Bottom of the lowest band, from local energies, in a rectangular lattice with plane group pg

A particle in the infinite continuum has H = −∇² + V, where

V = 0.2 C₁ + 0.3 C₂ − 0.2 C₃
C₁ = cos x
C₂ = sin x cos y
C₃ = sin 2x sin y

The coordinates are the phases bᵢ·r of the cell's reciprocal basis, so ∇² = ∂x² + 1.5∂y², with energies in units of ħ²b₁²/2m. Reciprocal vectors G = (h, j) have integer entries, and |G|² = h² + 1.5j². Bound the least energy E₀, which is measured from V's mean.

Bounds are rounded outwards (lower ones down, upper ones up). Percentages come from the printed numbers.

Term by term V ≥ −(0.2×1 + 0.3×1 + 0.2×1) = −0.7, and subdividing the cell proves V ≥ v = −0.434. To improve on E₀ ≥ −0.434, write H = (∇ + ∇S)†·(∇ + ∇S) + ε, with S real and periodic. Here ε = V + ∇²S − |∇S|² is the local energy of exp(−S). The first term is nonnegative and annihilates exp(−S), so min ε ≤ E₀ ≤ max ε (Barta).

Build S from C₁, C₂ and C₃. Each symmetrized wave C below has −∇²C = tC, so its coefficient in ∇Cᵢ·∇Cⱼ is that in CᵢCⱼ times (tᵢ + tⱼ − t)/2.

wave | t | size at most
C₁ | 1 | 1
C₂ | 2.5 | 1
C₃ | 5.5 | 1
C₄ = sin x sin y | 2.5 | 1
C₅ = cos 2x | 4 | 1
C₆ = sin 2x cos y | 5.5 | 1
C₇ = cos 2y | 6 | 1
C₈ = cos x sin 2y | 7 | 1
C₉ = cos 2x cos 2y | 10 | 1
C₁₀ = sin 3x sin y | 10.5 | 1
C₁₁ = cos 3x sin 2y | 15 | 1
C₁₂ = cos 4x | 16 | 1
C₁₃ = cos 4x cos 2y | 22 | 1

C₁² = 1/2 + (1/2) C₅, so |∇C₁|² = 1/2 − (1/2) C₅
C₁C₂ = (1/2) C₆, so ∇C₁·∇C₂ = −(1/2) C₆
C₁C₃ = (1/2) C₄ + (1/2) C₁₀, so ∇C₁·∇C₃ = C₄ − C₁₀
C₂² = 1/4 − (1/4) C₅ + (1/4) C₇ − (1/4) C₉, so |∇C₂|² = 5/8 − (1/8) C₅ − (1/8) C₇ + (5/8) C₉
C₂C₃ = (1/4) C₈ − (1/4) C₁₁, so ∇C₂·∇C₃ = (1/8) C₈ + (7/8) C₁₁
C₃² = 1/4 − (1/4) C₇ − (1/4) C₁₂ + (1/4) C₁₃, so |∇C₃|² = 11/8 − (5/8) C₇ + (5/8) C₁₂ − (11/8) C₁₃

For S = s₁C₁ + s₂C₂ + s₃C₃, ε has mean −0.5 s₁² − 0.625 s₂² − 1.375 s₃², and its terms include C₁ times 0.2 − s₁, C₂ times 0.3 − 2.5 s₂ and C₃ times −0.2 − 5.5 s₃.

The coefficients 0.2, 0.12 and −2/55 would make ∇²S cancel V. Tuned for a term-by-term estimate, S = 0.2 C₁ + 0.12 C₂ − 0.036 C₃ gives
ε = −0.030782 − 0.002 C₃ + 0.0144 C₄ + 0.0218 C₅ + 0.024 C₆ + 0.00261 C₇ + 0.00108 C₈ − 0.009 C₉ − 0.0144 C₁₀ + 0.00756 C₁₁ − 0.00081 C₁₂ + 0.001782 C₁₃.
The waves add up to at most 0.09945 in size, so E₀ ≥ −0.1303.

Tuned for the true minimum, S = 0.15 C₁ + 0.11 C₂ − 0.037 C₃ gives
ε = −0.020694875 + 0.05 C₁ + 0.025 C₂ + 0.0035 C₃ + 0.0111 C₄ + 0.0127625 C₅ + 0.0165 C₆ + 0.002368125 C₇ + 0.0010175 C₈ − 0.0075625 C₉ − 0.0111 C₁₀ + 0.0071225 C₁₁ − 0.000855625 C₁₂ + 0.001882375 C₁₃.
At (π/2, 3π/2), ε ≈ −0.0683, and subdivision proves −0.0738 ≤ ε ≤ 0.054 everywhere.

Since min ε is concave in S, it can be maximized numerically, and then proved by subdivision. The listed waves join S in order of their terms' sizes in the last ε above. The shortfall is measured from the upper end of −0.03028 ≤ E₀ ≤ −0.03027, which Ritz's method and a Schur complement give in 427 fully symmetric functions (the ground state is positive, so it has that symmetry).

waves in S | rounded coefficients of C₁, C₂, C₃ | E₀ ≥ | relative shortfall | time
C₁, C₂ and C₃ | 0.15, 0.11, −0.037 | −0.0731 | 141% | 32 ms
+ C₅, C₆ | 0.19, 0.12, −0.034 | −0.0565 | 87% | 49 ms
+ C₄, C₉, C₁₀ | 0.20, 0.12, −0.035 | −0.0403 | 33% | 62 ms
+ C₇, C₈, C₁₁, C₁₂, C₁₃ | 0.19, 0.12, −0.036 | −0.0334 | 10% | 0.1 s
+ 13 more from the previous row's ε | 0.19, 0.12, −0.036 | −0.0324 | 7.0% | 0.2 s

Add one wave to C₁, C₂ and C₃ and optimize again, for six of the ten others. C₄ with a rounded coefficient of 0.0095 gives E₀ ≥ −0.0581 (removing 35% of the shortfall), C₅ with 0.0069 gives −0.0590 (33%), C₉ with −0.0014 gives −0.0654 (18%) and C₁₀ with −0.0017 gives −0.0598 (31%). C₆ and C₁₁ each remove little or nothing.

Second-order perturbation theory gives −0.2²×(1/2)/1 − 0.3²×(1/4)/2.5 − 0.2²×(1/4)/5.5 ≈ −0.03082, which is provably too low, by about 1.8% of |E₀|.